BH⁵⁺ at a bond length of 1.5, 4pσ state: a lower bound for an excited state, by cutting at its nodes

An electron moves around two fixed nuclei on the z axis: A, of charge 5, at z = −0.75, and B, of charge 1, at z = 0.75. The boron nucleus is A, not B. The electron's distances are a from A and b from B. In atomic units, without the constant Coulomb energy between A and B,
  H = −∇²/2 + V, with V = −5/a − 1/b.
Use the prolate spheroidal coordinates λ = 2(a + b)/3 and μ = 2(a − b)/3, and let p = λ² − μ², so that λ ≥ 1, −1 ≤ μ ≤ 1 and V = 16μ/(3p) − 8λ/p. The eigenfunctions with angular momentum 0 about the axis can be taken to be a function of λ times a function of μ. E is the energy of the one with two nodes in λ and one node in μ, named here by its united-atom limit. Numerically, E ≈ −1.07858 (computed). The task is to prove E ≥ −1.083 without a basis set.

On functions of λ and μ, 1.125p(H + 1.083) acts as the sum of
  L = −(λ² − 1)∂²/∂λ² − 2λ∂/∂λ + 1.218375λ² − 9λ and
  M = −(1 − μ²)∂²/∂μ² + 2μ∂/∂μ + 6μ − 1.218375μ².
Let F be L's eigenvalue with two nodes, and G be M's with one node. If −1.083 is replaced by a higher energy, F + G falls, because p > 0, and it vanishes at E. So the claim is that F + G ≥ 0. Numerically F ≈ −2.1650 and G ≈ 2.2188, so the two lower bounds can afford to lose 0.0538 between them.

To bound an eigenvalue with n nodes, cut the range at any n points. Vanishing there is n conditions, so by the min–max principle the eigenvalue is at least the lowest of the pieces' own lowest eigenvalues, for functions that vanish at the cuts. Nothing is lost if the cuts are at the true nodes. By Barta's inequality, a piece's lowest eigenvalue is at least the infimum of w = Lφ/φ, or Mφ/φ, for any smooth φ that is positive inside it. Take φ to be exp(−S) times a factor that vanishes at the cuts, with separate coefficients in S on each piece. Each round works on one variable, and first tries moving its cuts, if any are free to move. If there are none, or that wins back too little of the loss, it adds a term instead. The terms to try are drawn at random from a short list, with some constants sized from the computed mean of λ on its outermost piece. They are judged by the total over the pieces, since moving the cuts can share out a gain. Optimized values are only computed. The losses come from the printed numbers, as does the final percentage, which is rounded up.

A hydrogen-like 4p orbital with this energy has its radial nodes at r ≈ 0.939 and 2.46. At that distance from the axis in the midplane, λ = √(1 + 16r²/9), so first cut at λ = 1.6 and 3.4.
On 1 ≤ λ ≤ 1.6, with φ = (1.6 − λ) exp(−αλ),
  w = −α²(λ² − 1) + (2α − 9)λ + 1.218375λ² − 2α(λ² − 1)/(1.6 − λ) + 2λ/(1.6 − λ).
The best choice is α ≈ 0.766, for which inf w ≈ −3.16.
On 1.6 ≤ λ ≤ 3.4, with φ = (3.4 − λ)(λ − 1.6) exp(−αλ),
  w = −α²(λ² − 1) + (2α − 9)λ + 1.218375λ² − (2 + 10λ − 6λ²)/((3.4 − λ)(λ − 1.6)) + 2α(5 − 2λ)(λ² − 1)/((3.4 − λ)(λ − 1.6)).
The best choice is α ≈ 0.750, for which inf w ≈ −1.17.
On λ ≥ 3.4, with φ = (λ − 3.4) exp(−αλ),
  w = −α²(λ² − 1) + (2α − 9)λ + 1.218375λ² + 2α(λ² − 1)/(λ − 3.4) − 2λ/(λ − 3.4).
The best choice is α ≈ 0.685, for which inf w ≈ −5.00.

First cut μ at the node of the united atom's spherical harmonic, μ = 0.
On −1 ≤ μ ≤ 0, with φ = −μ exp(−αμ),
  w = 2α(1 − μ²)/μ + 2 − α²(1 − μ²) + (6 − 2α)μ − 1.218375μ².
The best choice is α ≈ 0.000, for which inf w ≈ −5.2.
On 0 ≤ μ ≤ 1, with φ = μ exp(−αμ),
  w = 2α(1 − μ²)/μ + 2 − α²(1 − μ²) + (6 − 2α)μ − 1.218375μ².
The best choice is α ≈ 0.535, for which inf w ≈ 5.5.

Round 1. The bounds lose 2.8 on F and 7.4 on G, so work on G. The lowest piece is −1 ≤ μ ≤ 0. A piece's level rises as it shrinks, so adjust the cut numerically, towards equal bounds. Rounded, the new cut is at μ = −0.7, and inf w on the pieces is 2.131 and 2.040.

Round 2. The bounds lose 2.8 on F and 0.18 on G, so work on F. The lowest piece is λ ≥ 3.4. A piece's level rises as it shrinks, so adjust the cuts numerically, towards equal bounds. Rounded, the new cuts are at λ = 1.6 and 3.65, and inf w on the pieces is −3.16, −3.25 and −3.19.

Round 3. The bounds lose 1.1 on F and 0.18 on G, so work on F. An attempt to move the cuts gains little. The piece whose bound is furthest below its own computed level is λ ≥ 3.65, where the best S is about 0.68λ, for which w is 179.7, 5.0, −3.1, 5.4 and 63.1 at λ = 3.7, 4.3, 5.5, 8.3 and 13.9. Try another term in S:
  term | inf w on each piece
  λ³ | −3.01, −2.94, −3.19
  1/(1 + λ) | −2.99, −2.67, −0.25
  1/(5 + λ) | −2.97, −2.76, −0.93
  λ² | −2.98, −2.86, −3.19
On the unbounded piece, λ² or λ³ would send w to −∞, so neither is ever used there, and the last entry in such a row is just the old bound.
Keep 1/(1 + λ), which has the highest total, so that S = αλ + β/(1 + λ).

Round 4. The bounds lose 0.83 on F and 0.18 on G, so work on F. The lowest piece is 1 ≤ λ ≤ 1.6. A piece's level rises as it shrinks, so adjust the cuts numerically, towards equal bounds. Rounded, the new cuts are at λ = 1.5252 and 3.4259, and inf w on the pieces is −2.204, −2.205 and −2.203.

Round 5. The bounds lose 0.040 on F and 0.18 on G, so work on G. An attempt to move the cut gains little. The piece whose bound is furthest below its own computed level is −0.7 ≤ μ ≤ 1, where the best S is about 1.45μ, for which w is 2.92, 2.08, 2.09, 2.31 and 2.87 at μ = −0.6, −0.2, 0.2, 0.5 and 0.9. Try another term in S:
  term | inf w on each piece
  μ⁶ | 2.141, 2.040
  ln(2 − μ) | 2.144, 2.228
  μ² | 2.143, 2.171
Keep ln(2 − μ), which has the highest total, so that S = αμ + β ln(2 − μ).

Round 6. The bounds lose 0.040 on F and 0.075 on G, so work on G. The lowest piece is −1 ≤ μ ≤ −0.7. A piece's level rises as it shrinks, so adjust the cut numerically, towards equal bounds. Rounded, the new cut is at μ = −0.70232, and inf w on the pieces is 2.2147 and 2.2146.

The bounds are now about −2.2049 and 2.2146, whose sum is safely positive. So it is enough to prove F ≥ −2.21 and G ≥ 2.21. On each piece, try subsets of the terms, and keep the fewest that leave room for rounding. Round their coefficients one at a time, optimizing the rest again. With these rounded coefficients, each piece's inequality is one for a polynomial on an interval, and is proved by Bernstein subdivision:
  1 ≤ λ ≤ 1.5252: φ = (1.5252 − λ) exp(−S) with S = 1.46λ + 2.3/(1 + λ) gives w ≥ −2.21
  1.5252 ≤ λ ≤ 3.4259: φ = (3.4259 − λ)(λ − 1.5252) exp(−S) with S = 0.922λ + 1.9/(1 + λ) gives w ≥ −2.21
  λ ≥ 3.4259: φ = (λ − 3.4259) exp(−S) with S = 0.9727λ + 12.4/(1 + λ) gives w ≥ −2.21
  −1 ≤ μ ≤ −0.70232: φ = (−0.70232 − μ) exp(−S) with S = 1.089μ − 0.8 ln(2 − μ) gives w ≥ 2.21
  −0.70232 ≤ μ ≤ 1: φ = (0.70232 + μ) exp(−S) with S = 1.102μ − 0.77 ln(2 − μ) gives w ≥ 2.21
Hence F + G ≥ 0, and E ≥ −1.083, which is within 0.41% of the computed E.